Inner projections for two electrons on a sphere around a magnetic monopole, with screened Coulomb repulsion

Two electrons on a sphere that is pierced evenly by one flux quantum have H = ½(π₁² + π₂²) + V, with V = 3/(r + r³) along the chord r, for unit radius. The π are kinetic momenta, every Landau level is kept, and there is no Zeeman term. E is the second level with total angular momentum 0, whose states are spatially antisymmetric.

Bounds are rounded outwards (lower ones down, upper ones up). Gaps come from the printed numbers.

Write the state as f(r) times the free state in the lowest Landau level. On f, H = 1/2 + K + V, and means ⟨…⟩ have the weight r³ on [0, 2]. Here Krᵏ = ¼k(k + 4) rᵏ − k(k + 2) rᵏ⁻², so Kr = −3/r + (5/4)r and Kr² = −8 + 3r². Its levels are 0, 3, 8, 15, … ⟨Krᵏ⟩ = 0 and ⟨r⟩ = 8/5 give ⟨r⁻¹⟩ = 2/3, ⟨r²⟩ = 8/3, ⟨r³⟩ = 32/7, ⟨r⁴⟩ = 8, ⟨r⁵⟩ = 128/9, ⟨r⁶⟩ = 128/5 and ⟨r⁷⟩ = 512/11.

Schwarz's inequality gives V ≥ |g⟩⟨g|/⟨g²/V⟩ for any g. Choosing g = (K − ε)f makes this weaker repulsion solvable: it lifts as many of K's levels above ε as the quadratic form G = ⟨fg⟩ + ⟨g²/V⟩ has negative directions. Try f = 1 − (3/8)r², with Kf = 3 − (9/8)r² and 1/V = (r + r³)/3:
⟨f²⟩ = ⟨1 − (3/4)r² + (9/64)r⁴⟩ = 1 − 2 + 9/8 = 1/8
⟨(r + r³)f²⟩ = ⟨r + (1/4)r³ − (39/64)r⁵ + (9/64)r⁷⟩ = 8/5 + 8/7 − 26/3 + 72/11 = 718/1155.
So G = (718/3465)(ε − 3)² − (1/8)(ε − 3), negative from 3.000 to 3.603. Hence E − 1/2 ≥ 3.603.

At ε = 4.106, one of two levels must be lifted:
f = 1 + 5.351r − 3.516r²
g = −16.053/r + 24.022 − 15.282456r + 3.888696r²
⟨fg⟩ ≈ −2.60787
⟨g²/V⟩ ≈ 2.60634.
G ≈ −0.00153 < 0, so E − 1/2 ≥ 4.106. Bazley's projection on 2, 3, 4, 8 and 16 of K's eigenfunctions gives 3.783, 4.053, 4.118, 4.1475 and 4.14967.

Building f from the first n of 1, r, r², …, with Rayleigh–Ritz in the same, encloses E − 1/2. Gaps are relative to V's shift of this level, about 1.15.
n | lower | upper | gap | time
3 | 4.106 | 4.157 | 4.4% | 10 ms
4 | 4.1488 | 4.1501 | 0.11% | 20 ms
6 | 4.14993883 | 4.14993955 | 6.3×10⁻⁵% | 20 ms
8 | 4.14993939 | 4.14993951 | 1.0×10⁻⁵% | 30 ms
12 | 4.14993950672 | 4.14993950674 | 1.7×10⁻⁹% | 70 ms
So 4.64993950672 ≤ E ≤ 4.64993950674.